Choosing moments to bound the energy of a seven-site cluster with 12 bonds in the Hubbard model

The seven sites have one orbital each, and the 12 bonds are 1–2–…–7, 1–7, 2–5, 2–6, 3–7, 4–6 and 5–7. The Hamiltonian is H = −t Σ hᵢⱼ + U Σ nᵢ↑nᵢ↓, where hᵢⱼ = Σσ (c†ᵢσ cⱼσ + h.c.) hops along a bond. Here t = 1 and U = 4, so energies are in units of t.

E₀ is the lowest energy of this finite lattice model with eight electrons. Which of 11 families of constraints raise a lower bound on it most?

Bounds are rounded outwards (lower ones down, upper ones up), and in the table of candidates, shares between 1.5% and 2% are rounded down. Unless stated otherwise, gaps and percentages come from the printed numbers.

The one-electron levels are −3.570, −0.836, −0.309, 0, 0.725, 1 and 2.989, so eight free electrons close a shell below a gap of 0.725, at a total of −9.43. With the interaction, the best determinant found, with Sᶻ = 1, gives E₀ ≤ −1.085, and a Lanczos vector of spin 0 over 1225 determinants gives E₀ ≤ −1.529. Their difference, 0.444, serves as the correlation energy.

A ground state makes the matrix ⟨A†B⟩ positive semidefinite for A, B in any list of operators, and has ⟨A†(Σnᵢ − 8)⟩ = 0, so the least ⟨H⟩ under these conditions is a lower bound. The first list has 1, cᵢσ, nᵢ, nᵢ↑nᵢ↓, cᵢ↑cᵢ↓, the spins Sᵢ and their adjoints. Averaging over spin rotations and the four permutations of the sites that preserve H leaves 92 unknown moments, and the bound is −5.055. No state has the optimal moments found. They make site 4 empty, single and double with probabilities p₀ = 0.000, p₁ = 1.000 and p₂ = 0.000, for which Cauchy–Schwarz limits √(⟨h₃₄⟩² + ⟨h₄₅⟩² + ⟨h₄₆⟩²) to √(8p₁)(√p₀ + √p₂) = 0.00, yet they have √(1.448² + 0.546² + 0.546²) = 1.64.

At site 3 the equations of motion are
  [c₃↑, H] = −c₂↑ − c₄↑ − c₇↑ + 4n₃↓c₃↑,
  [n₃↓c₃↑, H] = 4n₃↓c₃↑ − (n₃↓c₂↑ − S⁻₃c₂↓ + c†₂↓c₃↑c₃↓) − (n₃↓c₄↑ − S⁻₃c₄↓ + c†₄↓c₃↑c₃↓) − (n₃↓c₇↑ − S⁻₃c₇↓ + c†₇↓c₃↑c₃↓).
They suggest some of these 11 candidates, each taken together with adjoints, spin-rotated images and i ↔ j:
- Hubbard operators: nᵢ↓cᵢ↑ on the 7 sites
- hops: Σσ c†ᵢσ cⱼσ on the 12 bonds
- spin-flip hops: c†ᵢ↑cⱼ↓ on the 12 bonds
- spin-dressed electrons: Sᶻᵢcⱼ↑ + S⁻ᵢcⱼ↓ on the 12 bonds
- charge-dressed electrons: nᵢcⱼ↑ on the 12 bonds
- spin-3/2 operators: S⁺ᵢcⱼ↓ on the 12 bonds
- exchange operators: Sᵢ·Sⱼ on the 12 bonds
- distant spin dressings: Sᶻᵢcₖ↑ + S⁻ᵢcₖ↓ on the 8 pairs i, k two bonds apart
- distant charge dressings: nᵢcₖ↑ on the 8 pairs i, k two bonds apart
- two-site density matrices: ρ ⪰ 0 on the 12 bonds
- three-site density matrices: ρ ⪰ 0 on the 25 connected triples

Each round tries every candidate left. The table gives the share of the remaining gap that it closes, and the best is kept. A row ends when its family is kept. We stop after six rounds. Figures for sets whose bounds aren't printed use unrounded values.

candidate | round 1 | round 2 | round 3 | round 4 | round 5 | round 6
Hubbard operators | 60%
hops | 19% | 0% | 0.3% | 1% | 1% | 0%
spin-flip hops | 1% | 0% | 1.7% | 0% | 0% | 0%
spin-dressed electrons | 0% | 55%
charge-dressed electrons | 21% | 15% | 9% | 12%
spin-3/2 operators | 0% | 0% | 7% | 0.5% | 1% | 1%
exchange operators | 0% | 0% | <0.1% | 0.1% | 0.4% | 0%
distant spin dressings | 0% | 39% | 35%
distant charge dressings | 2% | 9% | 3% | 7% | 17%
two-site density matrices | 30% | 16% | 1% | 1% | 1% | 1%
three-site density matrices | 48% | 51% | 24% | 11% | 12% | 9%

round | added | moments | largest block | seconds for the kept set | E₀ ≥ | gap/correlation energy
1 | Hubbard operators | 126 | 10 | 0.04 | −2.951 | 320%
2 | spin-dressed electrons | 288 | 21 | 0.1 | −2.164 | 143%
3 | distant spin dressings | 456 | 30 | 0.1 | −1.942 | 93%
4 | charge-dressed electrons | 723 | 41 | 0.4 | −1.894 | 82%
5 | distant charge dressings | 839 | 47 | 0.6 | −1.833 | 68%
6 | three-site density matrices | 1232 | 47 | 1.6 | −1.806 | 62%

The spin-dressed electrons work together with the Hubbard operators: they raise the bound by under 0.001 in round 1, but by 0.787 in round 2. Once the spin-dressed electrons are in, the gain from three-site density matrices falls from 0.718 to 0.150. Leaving one family out of the final set multiplies its gap by 3.2 (Hubbard operators), 1.76 (spin-dressed electrons), 1.47 (distant spin dressings), 1.20 (charge-dressed electrons), 1.16 (distant charge dressings) and 1.10 (three-site density matrices).

Here are some uncertified moments of the optima found, beside the symmetry-averaged trial state's. Spin correlations are left out where the energy needn't fix them yet.

moment | round 1 | round 2 | round 6 | trial state
⟨n₁⟩ | 1.206 | 1.145 | 1.135 | 1.056
⟨n₂⟩ | 1.139 | 1.140 | 1.143 | 1.011
⟨n₃⟩ | 1.173 | 1.194 | 1.220 | 1.294
⟨n₄⟩ | 1.169 | 1.123 | 1.128 | 1.110
⟨n₅⟩ | 1.086 | 1.128 | 1.116 | 1.259
⟨n₁↑n₁↓⟩ | 0.237 | 0.195 | 0.184 | 0.135
⟨n₂↑n₂↓⟩ | 0.174 | 0.190 | 0.205 | 0.104
⟨n₃↑n₃↓⟩ | 0.207 | 0.238 | 0.263 | 0.331
⟨n₄↑n₄↓⟩ | 0.205 | 0.177 | 0.184 | 0.189
⟨n₅↑n₅↓⟩ | 0.126 | 0.180 | 0.177 | 0.284
⟨h₁₂⟩ | 0.914 | 0.876 | 0.839 | 0.865
⟨h₂₃⟩ | 0.625 | 0.570 | 0.552 | 0.421
⟨h₂₅⟩ | 0.468 | 0.474 | 0.464 | 0.497
⟨h₃₄⟩ | 0.921 | 1.009 | 0.996 | 1.175
⟨h₄₅⟩ | 0.610 | 0.520 | 0.504 | 0.500
⟨S₁·S₂⟩ | – | −0.254 | −0.184 | −0.271
⟨S₂·S₃⟩ | – | −0.173 | −0.058 | −0.004
⟨S₂·S₅⟩ | – | −0.121 | −0.111 | −0.273
⟨S₃·S₄⟩ | – | −0.307 | −0.273 | −0.318

The mean occupations per one-electron orbital, each rounded on its own, are:

level | round 1 | round 2 | round 6 | trial state
−3.570 | 2.000 | 1.967 | 1.949 | 1.927
−0.836 | 1.916 | 1.815 | 1.791 | 1.751
−0.309 | 1.527 | 1.581 | 1.614 | 1.828
0.000 | 1.242 | 1.280 | 1.247 | 1.000
0.725 | 0.599 | 0.466 | 0.502 | 0.364
1.000 | 0.659 | 0.769 | 0.742 | 1.000
2.989 | 0.058 | 0.121 | 0.154 | 0.130

With the multipliers checked in interval arithmetic, the families kept give −1.806 ≤ E₀ ≤ −1.529. For other values of U, here is the bracket with the first list and Hubbard operators, and the share of it that one more family closes.

U | −8 | −2 | 1 | 2 | 8 | 16
E₀ ≤ | −35.098 | −14.813 | −7.093 | −5.007 | 3.498 | 12.145
E₀ ≥ | −36.075 | −15.119 | −7.227 | −5.622 | 1.736 | 10.333
hops | 0% | 0% | 0% | 0% | 0% | 0%
spin-flip hops | 0% | 0% | 0% | 0% | 0% | 0%
spin-dressed electrons | 14% | 30% | 73% | 75% | 57% | 59%
charge-dressed electrons | 41% | 45% | 41% | 22% | 18% | 22%
spin-3/2 operators | 0% | 0% | 0% | 0% | 0% | 0%
exchange operators | 0% | 0% | 0% | 0% | 0% | 0%
distant spin dressings | 11% | 32% | 53% | 47% | 38% | 32%
distant charge dressings | 16% | 33% | 28% | 13% | 9% | 9%
two-site density matrices | 17% | 4% | 4% | 18% | 21% | 35%
three-site density matrices | 48% | 36% | 34% | 53% | 53% | 59%